Weighted clusters for a Kitaev–Heisenberg-type model on the hyperhoneycomb lattice, K = (−1, −1, −1, −1), J = −0.1

Spins 1/2 with Pauli matrices σ = (X, Y, Z) sit on the infinite hyperhoneycomb lattice (the three-coordinated net (10,3)-b). Its 3D cell has twelve sites (A1 to A4, B1 to B4, C1 to C4), and C4(0,0,1) is C4 shifted by (0,0,1) cells. Each cell's 18 bonds form four symmetry classes:
class 1, K₁ = −1: x-bonds A1–B1, A2–B2, A3–B3, A4–B4 (making dimers)
class 2, K₂ = −1: x-bonds C1–C4(0,0,1), C2–C3 (making dimers)
class 3, K₃ = −1: y-bonds A1–A2, A3–A4; z-bonds A1–A2(0,1,0), A3–A4(1,0,0) (making chains)
class 4, K₄ = −1: y-bonds B1–C1, B2–C2(1,0,0), B3–C3, B4–C4(0,1,0); z-bonds B1–C1(1,0,0), B2–C2, B3–C3(0,1,0), B4–C4 (making chains)
H = Σ K σᵞᵢσᵞⱼ + J Σ σᵢ·σⱼ counts each bond once, with J = −0.1. Here γ is the bond's own axis. Bound the ground-state energy per site, e.

Bounds are rounded outwards (lower ones down, upper ones up). Unless stated otherwise, gaps and percentages come from the printed numbers.

Let k₁, k₂, k₃, k₄ be the means of ⟨σᵞσᵞ⟩ over each class and c₁, c₂, c₃, c₄ those of ⟨σ·σ⟩ over each class. Then e = −(1/3)k₁ − (1/6)k₂ − (1/3)k₃ − (2/3)k₄ − (1/30)c₁ − (1/60)c₂ − (1/30)c₃ − (1/15)c₄. A symmetry that permutes the bonds' axes permutes X, Y and Z with them, by a rotation that includes time reversal if the permutation is odd. One bond is diagonal in Bell states, with levels 1.3, 0.9, −1.1, −1.1. Term by term, e ≥ −(3/2) × 1.1 = −1.6500.

Any state bounds e from above. These repeat a unit along the given cell vectors, perhaps with commuting or disjoint gates on top, so that interval arithmetic can evaluate them on the infinite lattice.
optimized unit | repeated by | e ≤
twelve unentangled spins | (1,0,0) (0,1,0) (0,0,1) | −0.65 + 10⁻⁶
twelve spins with 18 commuting gates exp(−iθSᶻSᶻ), one a bond, in local axes | (1,0,0) (0,1,0) (0,0,1) | −0.8397
two 12-site clusters | (1,1,0) (1,−1,0) (0,0,1) | −0.8167
two 12-site clusters joined by five 4-site and one 3-site gate | (1,1,0) (1,0,−1) (1,−1,0) | −0.8539

For Anderson's cluster bound, spread one cell's total couplings, −4 for k₁, −2 for k₂, −4 for k₃, −8 for k₄, −0.4 for c₁, −0.2 for c₂, −0.4 for c₃ and −0.8 for c₄, over the matching terms in a cluster, to make an operator W. Averaged over its symmetry copies, ⟨W⟩ = 12e in the ground state, so e ≥ λ/12 for its lowest eigenvalue λ. The weights can be tuned, and other terms added with weights that cancel over equivalent places, since neither changes that average. These are four of 32 clusters tried with tuned weights, each the best trade-off of bound and simplicity in its size range, except IV, picked as a weaker contrast:
I, A1 with its three neighbours and four further sites: A1, B1, A2, A2(0,1,0), C1, C1(1,0,0), C4(0,0,1), C4(1,0,1)
II, B1 with its three neighbours and six further sites: B1, A1, C1, C1(1,0,0), A2, A2(0,1,0), C4(0,0,1), C4(1,0,1), B1(1,0,0), B1(−1,0,0)
III, a class-4 bond with its four neighbours and five further sites: B1, C1, B1(−1,0,0), C1(1,0,0), A1, C4(0,0,1), A1(−1,0,0), C4(1,0,1), A2, A2(0,1,0), B1(1,0,0)
IV, B1 with two of its three neighbours and eight further sites: B1, C1, C1(1,0,0), C4(0,0,1), C4(1,0,1), B1(1,0,0), B1(−1,0,0), A1(1,0,0), A1(−1,0,0), A2(1,0,0), A2(−1,1,0)

The table has certified lower bounds on e, with the number of free weights in brackets. The gap is from a row's best bound to the best trial state's energy, relative to that energy's magnitude, 0.8539.
cluster | sites | bonds by class | equal weights | tuned weights | added pair terms | gap | seconds
I | 8 | 1+2+2+2 | −0.9862 | none free | −0.9820 (1) | 15% | <0.1
II | 10 | 1+2+2+4 | −0.9727 | −0.9343 (2) | −0.9267 (9) | 8.5% | 0.7
III | 11 | 2+2+2+4 | −1.0116 | −0.9336 (12) | −0.9254 (92) | 8.4% | 26
IV | 11 | 2+2+2+4 | −1.0514 | −1.0492 (2) | −1.0374 (10) | 21% | 3
On III, tuned weights close 49% of the gap from −1.0116 and added pair terms 5.2%. The 10 sites of II beat the 11 of IV by 0.1107.

Number the sites of II from 1 to 10. Each row's terms share its weight evenly.
for | terms | equal weight | mean in a ground state of that W | tuned weight
k₁ | 1–2 | −4 | 0.691 | −4
k₂ | 3–7, 4–8 | −2 | 0.398 | −2
k₃ | 2–5, 2–6 | −4 | 0.481 | −4
k₄ | 1–3, 1–4 | −4 | 0.373 | −5.9
k₄ | 3–10, 4–9 | −4 | 0.810 | −2.1
c₁ | 1–2 | −0.4 | 0.910 | −0.4
c₂ | 3–7, 4–8 | −0.2 | 0.880 | −0.2
c₃ | 2–5, 2–6 | −0.4 | 0.792 | −0.4
c₄ | 1–3, 1–4 | −0.4 | 0.608 | −0.6
c₄ | 3–10, 4–9 | −0.4 | 0.898 | −0.2
Equal weights let k₄ be 0.373 on 1–3 but 0.810 on the equivalent 3–10. Tuning gives these two terms the weights −3.0 and −1.1, and both means become 0.545 in a mixture of the tuned W's lowest states. With these rounded weights, interval Cholesky factorization proves W ≥ −11.2110, so e ≥ −0.9343.

That optimum still tells apart operators that the lattice makes equivalent. Added terms equalize the sets (a) and (b) in turn, each the best of up to four tried, using two of the seven further free weights.
set | added terms | mean just before its turn | weight
(a) | Y₁Y₉, Z₁Z₁₀ | 0.354 | 0.54
(a) | Y₁Y₁₀, Z₁Z₉ | 0.188 | −0.54
(b) | Y₁Y₄, Z₁Z₃ | 0.153 | −0.29
(b) | Y₃Y₁₀, Z₄Z₉ | 0.471 | 0.29
The ten earlier weights are now −4, −2, −4, −5.62, −2.38, −0.4, −0.2, −0.4, −0.9, 0.1. With this rounding, W ≥ −11.1447, so e ≥ −0.9288, a gain of 0.0055. With unrounded weights, the two steps bring 7% and 93% of the gain. The table's −0.9267 comes from a separate certificate, with all nine free weights tuned to seven decimals.

The best lower bound is the table's entry for III with added pair terms, whose certificate isn't printed. So −0.9254 ≤ e ≤ −0.8539, which is 0.2039 to 0.2754 below the unentangled state's −0.65.
uncertified mean | optimum of cluster III | best trial state | difference × coefficient in e
k₁ | 0.5288 | 0.3891 | 0.0466
k₂ | 0.5200 | 0.3883 | 0.0220
k₃ | 0.5783 | 0.5438 | 0.0115
k₄ | 0.5405 | 0.5412 | −0.0005
c₁ | 0.7509 | 0.8216 | −0.0024
c₂ | 0.6753 | 0.8171 | −0.0024
c₃ | 0.8043 | 0.7728 | 0.0011
c₄ | 0.6940 | 0.7607 | −0.0044
The last column adds up to 0.0715, which is cluster III's gap.

Retuning cluster III, without added terms, at other values of J gives these bounds, beside some of its uncertified means:
J | e ≥ | c₁ | c₂ | c₃ | c₄
−0.7 | −1.7116 | 0.94 | 0.90 | 0.90 | 0.93
−0.5 | −1.4392 | 0.91 | 0.86 | 0.87 | 0.90
−0.3 | −1.1773 | 0.87 | 0.81 | 0.83 | 0.86
0.1 | −0.7702 | 0.24 | 0.30 | 0.39 | 0.30
0.3 | −0.7124 | −0.12 | 0.02 | 0.24 | 0.06
0.7 | −0.9436 | −1.07 | −1.09 | −1.37 | −1.08
Used as a trial state at another J, the original ground state has energy e + ((1/3)c₁ + (1/6)c₂ + (1/3)c₃ + (2/3)c₄)(J + 0.1), which can't be below that row's bound. Since e ≤ −0.8539, J = 0.1 gives (1/3)c₁ + (1/6)c₂ + (1/3)c₃ + (2/3)c₄ ≥ (−0.7702 + 0.8539)/0.2 ≥ 0.418 and J = −0.7 gives (1/3)c₁ + (1/6)c₂ + (1/3)c₃ + (2/3)c₄ ≤ (−1.7116 + 0.8539)/(−0.6) ≤ 1.430.